A polyomino of 13 squares in the magnetic field B = 1.2

· · · ■ ·
· ■ ■ ■ ·
■ ■ ■ ■ ■
■ ■ ■ ■ ·

These unit squares have the origin at the picture's lower left corner. Bound the lowest eigenvalue λ₁ of the continuum (−i∇ − A)², with curl A = B and hard walls.

Bounds, including that on |A|, are rounded outwards (lower ones down, upper ones up). Percentages come from the printed bounds.

The flux is 1.2×13/2π = 2.48 quanta. Take A = B(0.1x − 0.6y + 0.8, 0.4x − 0.1y − 1).

hull corner | A/B | squared
(0, 2) | (−0.4, −1.2) | 1.6
(0, 0) | (0.8, −1) | 1.64
(4, 0) | (1.2, 0.6) | 1.8
(5, 1) | (0.7, 0.9) | 1.3
(5, 2) | (0.1, 0.8) | 0.65
(4, 4) | (−1.2, 0.2) | 1.48
(3, 4) | (−1.3, −0.2) | 1.73
(1, 3) | (−0.9, −0.9) | 1.62

So |A| ≤ 1.35B, and by the triangle inequality no √λₙ moves faster than 1.35 per unit of B. If the bound so carried for level n exceeds Ritz value n − 1, Lehmann–Goerisch restores tight lower bounds below n. Each step thus spends at least one level. At B = 0, where Lehmann–Goerisch starts the chain from Liu's bound on a higher level, 1.8772 ≤ λ₁ ≤ 1.8774. Each row carries one bound to the next field, checks it against the Ritz value below it, and encloses λ₁ there.

at the old B | new B | carried bound | Ritz | λ₁
λ₁₆ ≥ 20.29 | 0.04 | (√20.29 − 0.054)² ≥ 19.80 | λ₁₅ ≤ 19.73 | 1.877 to 1.878
λ₁₅ ≥ 19.71 | 0.13 | (√19.71 − 0.1215)² ≥ 18.64 | λ₁₄ ≤ 18.58 | 1.880 to 1.881
λ₁₄ ≥ 18.42 | 0.18 | (√18.42 − 0.0675)² ≥ 17.84 | λ₁₃ ≤ 17.76 | 1.882 to 1.883
λ₁₃ ≥ 17.68 | 0.31 | (√17.68 − 0.1755)² ≥ 16.23 | λ₁₂ ≤ 16.10 | 1.893 to 1.894
λ₁₂ ≥ 16.06 | 0.43 | (√16.06 − 0.162)² ≥ 14.78 | λ₁₁ ≤ 14.66 | 1.908 to 1.909
λ₁₁ ≥ 14.58 | 0.49 | (√14.58 − 0.081)² ≥ 13.96 | λ₁₀ ≤ 13.82 | 1.917 to 1.918
λ₁₀ ≥ 13.76 | 0.53 | (√13.76 − 0.054)² ≥ 13.36 | λ₉ ≤ 13.27 | 1.924 to 1.925
λ₉ ≥ 13.20 | 0.71 | (√13.20 − 0.243)² ≥ 11.49 | λ₈ ≤ 11.42 | 1.961 to 1.962
λ₈ ≥ 11.34 | 0.78 | (√11.34 − 0.0945)² ≥ 10.71 | λ₇ ≤ 10.59 | 1.978 to 1.979
λ₇ ≥ 10.52 | 0.84 | (√10.52 − 0.081)² ≥ 10.00 | λ₆ ≤ 9.872 | 1.994 to 1.995
λ₆ ≥ 9.801 | 1.05 | (√9.801 − 0.2835)² ≥ 8.106 | λ₅ ≤ 8.032 | 2.059 to 2.060
λ₅ ≥ 7.975 | 1.2 | (√7.975 − 0.2025)² ≥ 6.872 | λ₄ ≤ 6.576 | 2.11402 to 2.11421

After 12 steps with 1766 quintic functions (3.5 s), 2.11402 ≤ λ₁ ≤ 2.11421, a width of 0.080% of the magnetic shift, which is about 2.11421 − 1.8772 = 0.23701. Also 3.651 ≤ λ₂ ≤ 3.653 and 5.512 ≤ λ₃ ≤ 5.514. The Landau bound λ₁ ≥ B reaches 57% of λ₁, and the diamagnetic bound, which is the field-free 1.8772, reaches 89%. Uncertified, the field-free state has the position covariance C ≈ [0.463, 0.055; 0.055, 0.293], so its shift B² det C/tr C ≈ 0.253 in the best linear gauge is 1.07 times the true one.